A lower bound on the ²D energy of Co²⁰⁺, starting from three moments of the distance between electrons

In Co²⁰⁺, N = 7 electrons move around a fixed nucleus of charge Z = 27. In atomic units their nonrelativistic Hamiltonian is H = Σ h_i + Σ 1/r_ij, with h = −½∇² − Z/r and the second sum over the 21 pairs. We bound E, the lowest energy with total spin S = 1/2, orbital angular momentum L = 2 and even parity, in the continuum and not just in a basis set. H conserves those and the z components of S and L, so we fix them all. States and levels of H always mean those of this sector. Working is shown rounded, but the final bounds have been verified in interval arithmetic from the exact integrals. Bounds on E are rounded outwards, and the windows between them come from the printed numbers. Some other working uses unrounded values, so its last digits may not match, and a number printed as zero may only be small.

Shells and pairs
The levels of h are −Z²/2n², which is −364.5 for the K shell (1s) and −91.125 for the L shell (2s and 2p). Call everything orthogonal to them external, or X. There h ≥ −Z²/18 = −40.5. The lowest occupation of the shells is K²L⁵, with a one-electron energy of −(13/8)Z² = −1184.625. Its only ²D term comes from the configuration 1s² 2s 2p⁴.

The mean of any function of r₁₂ in a pair state is a combination of the direct and exchange radial integrals F^k and G^k of its k-th Legendre component. For Z = 1 these are:
integral | r₁₂ | 1/r₁₂ | 1/r₁₂²
F⁰(1s,1s) | 35/16 | 5/8 | 2/3
F⁰(1s,2s) | 1007/162 | 17/81 | 0.09007
G⁰(1s,2s) | −896/19683 | 16/729 | 512/10935
F⁰(1s,2p) | 2549/486 | 59/243 | 0.08833
G¹(1s,2p) | −896/2187 | 112/2187 | 256/3645
F⁰(2s,2s) | 2167/256 | 77/512 | 4/105
F⁰(2s,2p) | 2001/256 | 83/512 | 17/420
G¹(2s,2p) | −837/256 | 45/512 | 3/56
F⁰(2p,2p) | 1815/256 | 93/512 | 11/210
F²(2p,2p) | −165/256 | 45/512 | 2/21

They scale as 1/Z, Z and Z². Here are the pair states at Z = 27, with the mean number of pairs that the ²D term has in each.
pair | number | integrals | ⟨r₁₂⟩ | ⟨1/r₁₂⟩ | ⟨1/r₁₂²⟩
1s² ¹S | 1 | F⁰ | 0.08102 | 16.88 | 486.0
1s2s ¹S | 1/2 | F⁰ + G⁰ | 0.2285 | 6.259 | 99.79
1s2s ³S | 3/2 | F⁰ − G⁰ | 0.2319 | 5.074 | 31.53
1s2p ¹P° | 2 | F⁰ + (1/3)G¹ | 0.1892 | 7.016 | 81.46
1s2p ³P° | 6 | F⁰ − (1/3)G¹ | 0.1993 | 6.095 | 47.33
2s² ¹S | 0 | F⁰ | 0.3135 | 4.061 | 27.77
2s2p ¹P° | 1 | F⁰ + (1/3)G¹ | 0.2491 | 5.168 | 42.52
2s2p ³P° | 3 | F⁰ − (1/3)G¹ | 0.3299 | 3.586 | 16.49
2p² ¹S | 1/3 | F⁰ + (2/5)F² | 0.2530 | 5.854 | 65.96
2p² ³P | 3 | F⁰ − (1/5)F² | 0.2674 | 4.430 | 24.30
2p² ¹D | 8/3 | F⁰ + (1/25)F² | 0.2616 | 4.999 | 40.96
The pairs 2s² ¹S and 2p² ¹S have the same symmetry. The element between them, −G¹(2s,2p)/√3, is 0.06991 for r₁₂ and −1.370 for 1/r₁₂.

The upper bound
Summed over the pairs, the repulsion is 16.88 + (1/2)·6.259 + (3/2)·5.074 + 2·7.016 + 6·6.095 + 5.168 + 3·3.586 + (1/3)·5.854 + 3·4.430 + (8/3)·4.999 = 122.7, so the hydrogenic state has the energy −1061.9. With Z − q in place of Z in its orbitals, it has −(13/8)(Z² − q²) + 4.545(Z − q). That is least at q = 1.40, and gives E ≤ −1065.0. Hydrogenic orbitals with the separate charges 26.6 for 1s, 25.2 for 2s and 24 for 2p, made orthogonal in order of n, give E ≤ −1067.2.

A first lower bound
Bazley's inequality says that 1/r₁₂ ≥ Π(Π r₁₂ Π)⁻¹Π for any projector Π on pair states. For each pair we may choose Π according to where the other electrons are, since that commutes with everything that acts on the pair. Take Π to project on the KK, KL or LL pair states, whichever makes the number of K electrons 2. The resulting Hamiltonian conserves the occupation of the shells. With two K electrons, each pair within the K and L shells keeps a repulsion of 1/⟨r₁₂⟩. The exception is 2s² ¹S with 2p² ¹S, whose 2 × 2 matrix has to be inverted. That gives them 3.399 and 4.211, with −0.9392 between them. All other pairs keep nothing.

In K²L⁵ the repulsion kept is 12.34 + (1/2)·4.376 + (3/2)·4.312 + 2·5.286 + 6·5.017 + 4.014 + 3·3.032 + (1/3)·4.211 + 3·3.740 + (8/3)·3.822 = 97.6, which gives an energy of −1087.0. In K²L⁴X, the K and L electrons must have spin 0 or 1. Of such terms, 1s² 2s² 2p² with 1s² 2p⁴ ³P keeps the least repulsion, 12.34 + 4.376 + 3·4.312 + 5.286 + 3·5.017 + 3.399 + 4.014 + 3·3.032 + 3.740 = 70.2 in 1s² 2s² 2p², likewise 75.8 in 1s² 2p⁴, and −0.5 between them. The lower eigenvalue of that matrix is 70.2. In the same way, each other occupation that occurs in the sector has a floor under its energy.
occupation | one-electron energy ≥ | lowest term | repulsion kept | floor
K²L⁴X | −1134.0 | 1s² 2s² 2p² with 1s² 2p⁴ ³P | 70.2 | −1063.8
K²L³X² | −1083.4 | 1s² 2s² 2p with 1s² 2p³ ²P° | 49.7 | −1033.7
KL⁶ | −911.2 | – | 0 | −911.2
KL⁵X | −860.6 | – | 0 | −860.6
KL⁴X² | −810.0 | – | 0 | −810.0
L⁶X | −587.2 | – | 0 | −587.2
L⁵X² | −536.6 | – | 0 | −536.6
Of the remaining occupations that symmetry doesn't rule out, K²L²X³ has the lowest floor, −999.9.
Every floor is higher, so E ≥ −1087.1.

Spending the spare energy
The other occupations have energy to spare, and we can trade it for more repulsion in the lowest one. Write V = 1/r₁₂, W = Π(Π r₁₂ Π)⁻¹Π and Q = 1 − Π. Bazley's inequality loses Δ = ΠVΠ − W. For any operator Y, expanding (1 − r₁₂Y)†V(1 − r₁₂Y) ≥ 0 gives V ≥ Y + Y† − Y†r₁₂Y. With Y = (1 − τ)W + τVΠ, that is V ≥ ΠVΠ − (1 − τ)²Δ + τ(QVΠ + ΠVQ). The last term takes the pair out of Π, and we remove it by completing a square with any κ > 0:
V ≥ ΠVΠ − (1 − τ)²Δ − τ²σ²/κ − κQ, where σ² = ΠV²Π − (ΠVΠ)².
The best τ is Δκ/(Δκ + σ²), which recovers τΔ. In return, a pair that is outside Π now attracts with strength κ. We use this only where the other electrons' shells are those of K²L⁵ less a pair in Π, with its own κ and τ for KK, KL and LL pairs, and keep Bazley's inequality elsewhere.

For example, 1s2p ³P° has Δ = 6.095 − 1/0.1993 = 1.08 and σ² = 47.33 − 6.095² = 10.2. For small κ a class of pairs recovers about κΔ²/σ². Q can be divided as well. Let a pair with both electrons external pay κ′ in place of κ. If σ′² is the share of σ² that comes from such states, then σ²/κ becomes (σ² − σ′²)/κ + σ′²/κ′. Finding σ′² takes further exact integrals, beyond the three moments. Summed over the pairs:
pairs | Δ | σ² | σ′² | Δ²/σ²
KK | 4.53 | 201 | 140 | 0.10
KL | 12.0 | 165 | 61.0 | 0.88
LL | 8.57 | 93.3 | 53.7 | 0.79

Each other occupation pays for every pair whose removal leaves the same shells as removing a pair from K²L⁵. Its spare energy, the height of its floor above −1087.0, has to cover both that payment and the gain in the bound.
occupation | spare energy | payment
K²L⁴X | 23.2 | 2κ_KL + 4κ_LL
K²L³X² | 53.3 | κ′_LL
KL⁶ | 175.8 | 6κ_KK + 15κ_KL
KL⁵X | 226.4 | κ_KK + 5κ_KL
KL⁴X² | 277.0 | κ′_KL
L⁶X | 499.8 | 6κ_KK
L⁵X² | 550.4 | κ′_KK

The occupation with the least to spare for each payment is K²L⁴X. A unit of its spare energy buys at first 0.88/2 = 0.44 from KL pairs or 0.79/4 = 0.20 from LL pairs, if κ′ = κ. It pays nothing for KK pairs, so only the other occupations limit κ_KK. We optimize the prices in several forms, to two digits, and note which occupation has the least left over.
form | κ_KK | κ_KL | κ_LL | κ′_KK | κ′_KL | κ′_LL | least left over | gain
all equal | 3.1 | 3.1 | 3.1 | 3.1 | 3.1 | 3.1 | K²L⁴X | 4.4
only KK pairs | 29 | 0 | 0 | 29 | 0 | 0 | KL⁶ | 1.8
only KK and KL pairs | 6.1 | 8.9 | 0 | 6.1 | 8.9 | 0 | K²L⁴X | 5.3
only KK and LL pairs | 28 | 0 | 4.7 | 28 | 0 | 4.7 | K²L⁴X | 4.3
κ′ = κ in each class | 14 | 5.5 | 1.6 | 14 | 5.5 | 1.6 | K²L⁴X | 5.6
all free | 17 | 4.1 | 1.6 | 540 | 260 | 44 | K²L⁴X | 8.4

The proof
KK pairs: σ²/κ is 61.6/17 + 140/540 = 3.88, so take τ = 0.54 ≈ 4.53/(4.53 + 3.88). The loss is 0.46²·4.53 + 0.54²·3.88 = 2.09.
KL pairs: σ²/κ is 103/4.1 + 61.0/260 = 25.5, so take τ = 0.32 ≈ 12.0/(12.0 + 25.5). The loss is 0.68²·12.0 + 0.32²·25.5 = 8.16.
LL pairs: σ²/κ is 39.6/1.6 + 53.7/44 = 26.0, so take τ = 0.25 ≈ 8.57/(8.57 + 26.0). The loss is 0.75²·8.57 + 0.25²·26.0 = 6.45.
So K²L⁵ keeps a repulsion of 122.7 − 16.7 = 106.0, for an energy of −1078.6. After paying, the lowest other floors are −1063.8 − 2·4.1 − 4·1.6 = −1078.4 for K²L⁴X, −1033.7 − 44 = −1077.7 for K²L³X² and −536.6 − 540 = −1076.6 for L⁵X².

Result
−1078.7 ≤ E ≤ −1067.2. The window of 11.5 is 9.4% of the hydrogenic state's repulsion, where Bazley's inequality alone left 19.9.